Quenched free energy of a disordered three-state Potts chain in fields

Each site of an infinite chain has one of three colours. A step adds a site, with weight u, v or w for its colour, times x if it repeats the last one. Steps are independently of type A with (u, w) = (3, 4), B with (u, w) = (1, 2) or C with (u, w) = (4, 6), equally likely, and x = 3 and v = 1 throughout. Bound γ = lim ⟨ln Z⟩/N = −βf per step.

Bounds are rounded outwards (lower ones down, upper ones up), as are the least and greatest ratios below. Gaps come from the printed numbers.

The state is the last colour. From the old state (row) to the new (column), the transfer matrices are A = [9 1 4; 3 3 4; 3 1 12], B = [3 1 2; 1 3 2; 1 1 6] and C = [12 1 6; 4 3 6; 4 1 18].

By Jensen, averaging Z itself bounds γ from above: (1/3)A + (1/3)B + (1/3)C = [24 3 12; 8 9 12; 8 3 36]/3 has the characteristic polynomial 3λ³ − 69λ² + 416λ − 640 and top eigenvalue 14.3983, so γ ≤ 2.6672. Multiplying each type's matrix by some c > 0 only adds ⟨ln c⟩ to γ, but can improve this annealed bound (Morita). Annealing shifts the types' frequencies to 0.343, 0.165 and 0.492, and c = (3, 6, 2) counters that. It gives [69 11 36; 23 33 36; 23 11 108]/3, with eigenvalue 43.2520, and subtracting (1/3) ln 3 + (1/3) ln 6 + (1/3) ln 2 leaves γ ≤ 2.5726. Such weights on runs of 2 and 3 steps give 2.5723442 and 2.5723437. From below, ln Z is convex in the entries' logarithms, so each entry may be replaced by its geometric mean: [6.86829 1 3.63424; 2.28943 3 3.63424; 2.28943 1 10.9027] has eigenvalue 12.9793, and γ ≥ 2.5633.

End the product of matrices with the column e = (3, 2, 4), which doesn't change γ. A step M after the k steps W multiplies Z by a weighted mean of the ratios of WMe's components to We's, whatever came earlier. So the mean logarithms of the least and greatest ratio bound γ.
k = 0: Ae = (45, 31, 59): 59/4 to 31/2; Be = (19, 17, 29): 19/3 to 17/2; Ce = (62, 42, 86): 62/3 to 43/2. So (1/3) ln(59/4) + (1/3) ln(19/3) + (1/3) ln(62/3) ≤ γ ≤ (1/3) ln(31/2) + (1/3) ln(17/2) + (1/3) ln(43/2), or 2.521 ≤ γ ≤ 2.650.
k = 1: AAe = (672, 464, 874): 874/59 to 464/31; ABe = (304, 224, 422): 304/45 to 224/31; ACe = (944, 656, 1260): 944/45 to 1260/59; BAe = (284, 256, 430): 430/29 to 256/17; BBe = (132, 128, 210): 132/19 to 128/17; BCe = (400, 360, 620): 400/19 to 620/29; CAe = (925, 627, 1273): 1273/86 to 209/14; CBe = (419, 301, 615): 419/62 to 43/6; CCe = (1302, 890, 1838): 21 to 919/43. So 2.553 ≤ γ ≤ 2.586.
k = 2: AAAe = (10008, 6904, 12968): 14.837 to 417/28; AABe = (4648, 3272, 6200): 83/12 to 7.094; AACe = (14192, 9840, 18608): 887/42 to 21.291; ABAe = (4532, 3340, 6268): 14.853 to 835/56; ABBe = (2156, 1620, 3044): 539/76 to 405/56; ABCe = (6440, 4760, 9000): 805/38 to 21.328; ACAe = (14044, 9748, 18678): 14.823 to 14.878; ACBe = (6532, 4620, 8938): 6.919 to 7.094; ACCe = (19960, 13928, 26852): 21.144 to 959/45; BAAe = (4228, 3812, 6380): 638/43 to 953/64; BABe = (1980, 1820, 3060): 495/71 to 306/43; BACe = (6008, 5432, 9160): 1502/71 to 916/43; BBAe = (1968, 1912, 3120): 104/7 to 239/16; BBBe = (944, 936, 1520): 236/33 to 117/16; BBCe = (2800, 2720, 4480): 700/33 to 64/3; BCAe = (5948, 5352, 9190): 919/62 to 14.870; BCBe = (2788, 2552, 4410): 697/100 to 441/62; BCCe = (8472, 7648, 13220): 1059/50 to 661/31; CAAe = (13772, 9324, 18884): 14.834 to 14.889; CABe = (6404, 4420, 9036): 6.923 to 7.099; CACe = (19544, 13304, 27112): 21.128 to 21.298; CBAe = (6244, 4484, 9132): 14.848 to 14.903; CBBe = (2972, 2172, 4436): 7.093 to 7.216; CBCe = (8880, 6400, 13120): 21.193 to 64/3; CCAe = (19365, 13219, 27241): 14.821 to 14.874; CCBe = (9019, 6269, 13047): 6.927 to 7.099; CCCe = (27542, 18906, 39182): 21.153 to 21.318. The unrounded ratios give 2.564 ≤ γ ≤ 2.576.

Gaps are relative to the plain annealed bound's excess over the last row's midpoint, 0.0949.
k | sequences | γ ≥ | γ ≤ | gap | time
2 | 27 | 2.564 | 2.576 | 13% | <0.01 s
3 | 81 | 2.5693 | 2.5737 | 4.6% | <0.01 s
4 | 243 | 2.5710 | 2.5729 | 2.0% | <0.01 s
5 | 729 | 2.57182 | 2.57258 | 0.80% | <0.01 s
6 | 2,187 | 2.57212 | 2.57245 | 0.35% | 0.01 s
7 | 6,561 | 2.57225 | 2.57239 | 0.15% | 0.03 s
8 | 19,683 | 2.572305 | 2.572361 | 0.059% | 0.08 s
10 | 177,147 | 2.5723370 | 2.5723467 | 0.010% | 0.8 s

The periodic chain ABC = [624 124 1080; 400 100 840; 656 156 1680] grows at 2.5700 per step, below γ. Long pure stretches, with eigenvalues 14.8558, 5 + √5 and 21.2760, give 2.5783, above γ.